Two bosons and an impurity in a one-dimensional trap

Two identical bosons A of mass 1 and an atom B of mass 1 move on a continuous line, each in a harmonic trap with ħ = ω = 1. Pairs repel by gδ(x − x′), with g(AA) = 10 and g(AB) = 5. E is the second level of odd parity of the internal motion, without the centre of mass's ½.

Bounds are rounded outwards (lower ones down, upper ones up). Gaps come from the printed numbers.

In mass-scaled coordinates this is a plane oscillator, where a pair of reduced mass μ makes a δ line of strength γ = g√μ: 10√(1/2) = 7.0711 for AA and 5√(1/2) = 3.5355 for AB. Each ordering fills a wedge of angle φ, with cos²φ = (1/2) × (1/2)/1² = 1/4 (60.00°) for AAB and cos²φ = (1/2) × (1/2)/1² = 1/4 (60.00°) for ABA. Free levels are 2, 4, 4, 6, 6, 6, 8, 8, …, and hard cores on all three pairs give 3 + 180°/60.00° in AAB, so 4 ≤ E ≤ 6.

In the free states with (3, 0) and (1, 2) quanta along and across AA, √π V = 7.0711 × [[1, 0], [0, 1/2]] + 2 × 3.5355 × [[29/128, −0.1218], [−0.1218, 79/128]] ≈ [[8.673, −0.861], [−0.861, 7.900]], with eigenvalues 7.343 and 9.230, so first order estimates 4 + 7.343/√π = 8.143, beyond even the hard-core value.

Weinstein weakens each line by letting it act on only n Hermite modes. With G their free resolvent, each negative eigenvalue of 1/γ + G(ε) is a level lifted above ε. Take ε = 4.53 and the mode x exp(−x²/2), which leaves 3.03 for the motion across. On one line G = Γ(−1.265)/2Γ(−0.765) = −0.36727. Between lines whose directions differ by θ, √π G = Σⱼ C(2j, j) 4⁻ʲ cos²ʲ⁻¹θ (cos²θ − 2j sin²θ)/(2j + 2 − ε):
AA and AB, θ = 60.00°: √(1/4) × [−1/2.53 + (5/8)/0.53 − (33/128)/1.47 − (85/1024)/3.47 − 0.0246/5.47 + …], so the whole series gives G = 0.16333
AB and the other AB, θ = 180° − 60.00°: −√(1/4) × [−1/2.53 + (5/8)/0.53 − (33/128)/1.47 − (85/1024)/3.47 − 0.0246/5.47 + …], so G = −0.16333.
On AA and the normalized sum of the AB modes (whose coupling to AA gains √2), 1/γ + G = [[0.14142 − 0.36727, 0.23098], [0.23098, 0.28284 − 0.36727 − 0.16333]], with eigenvalues −0.468 and −0.0056. Of three free levels under 4.53, one can stay, so E ≥ 4.53. At 4.58, [[−0.169, 0.191], [0.191, −0.163]] lifts one of three, too few.

Rayleigh–Ritz with polynomials in each wedge's polar coordinates gives upper bounds. Gaps are relative to the shift from 4, about 1.45.
n | trial functions | lower | upper | gap | time
1 | hard cores | 4.53 | 6.00 | 101% | 80 ms
2 | hard cores | 5.29 | 6.00 | 49% | 80 ms
4 | 40 | 5.4421 | 5.4477 | 0.39% | 0.10 s
8 | 84 | 5.44619 | 5.44659 | 0.028% | 0.13 s
16 | 180 | 5.446536 | 5.446586 | 0.0034% | 0.27 s
32 | 288 | 5.4465782 | 5.4465853 | 0.00049% | 0.58 s
So 5.4465782 ≤ E ≤ 5.4465853. Eight modes give 4.310 without AA (whose trial ⟨V⟩ is 0.242) and 4.777 without AB (whose trial ⟨V⟩ is 0.202).

The same methods enclose the other low levels of this symmetry.
level | free | bounds (lower at n = 8) | all cores hard
lowest | 2 | [3.523917, 3.524007] | 1 + 180°/60.00° ≈ 4.000 in AAB
third | 4 | [6.011311, 6.011314] | 1 + 360°/60.00° ≈ 7.000 in AAB
fourth | 6 | [6.805045, 6.805047] | 1 + 360°/60.00° ≈ 7.000 in ABA
fifth | 6 | [7.3831, 7.3843] | 5 + 180°/60.00° ≈ 8.000 in AAB
sixth | 6 | [7.937866, 7.937886] | 3 + 360°/60.00° ≈ 9.000 in AAB

Scaling all couplings:
g(AA), g(AB) | lower at n = 16 | upper
1, 0.5 | 4.3601995 | 4.3602010
5, 2.5 | 5.098201 | 5.098233
20, 10 | 5.697169 | 5.697222
100, 50 | 5.936435 | 5.936480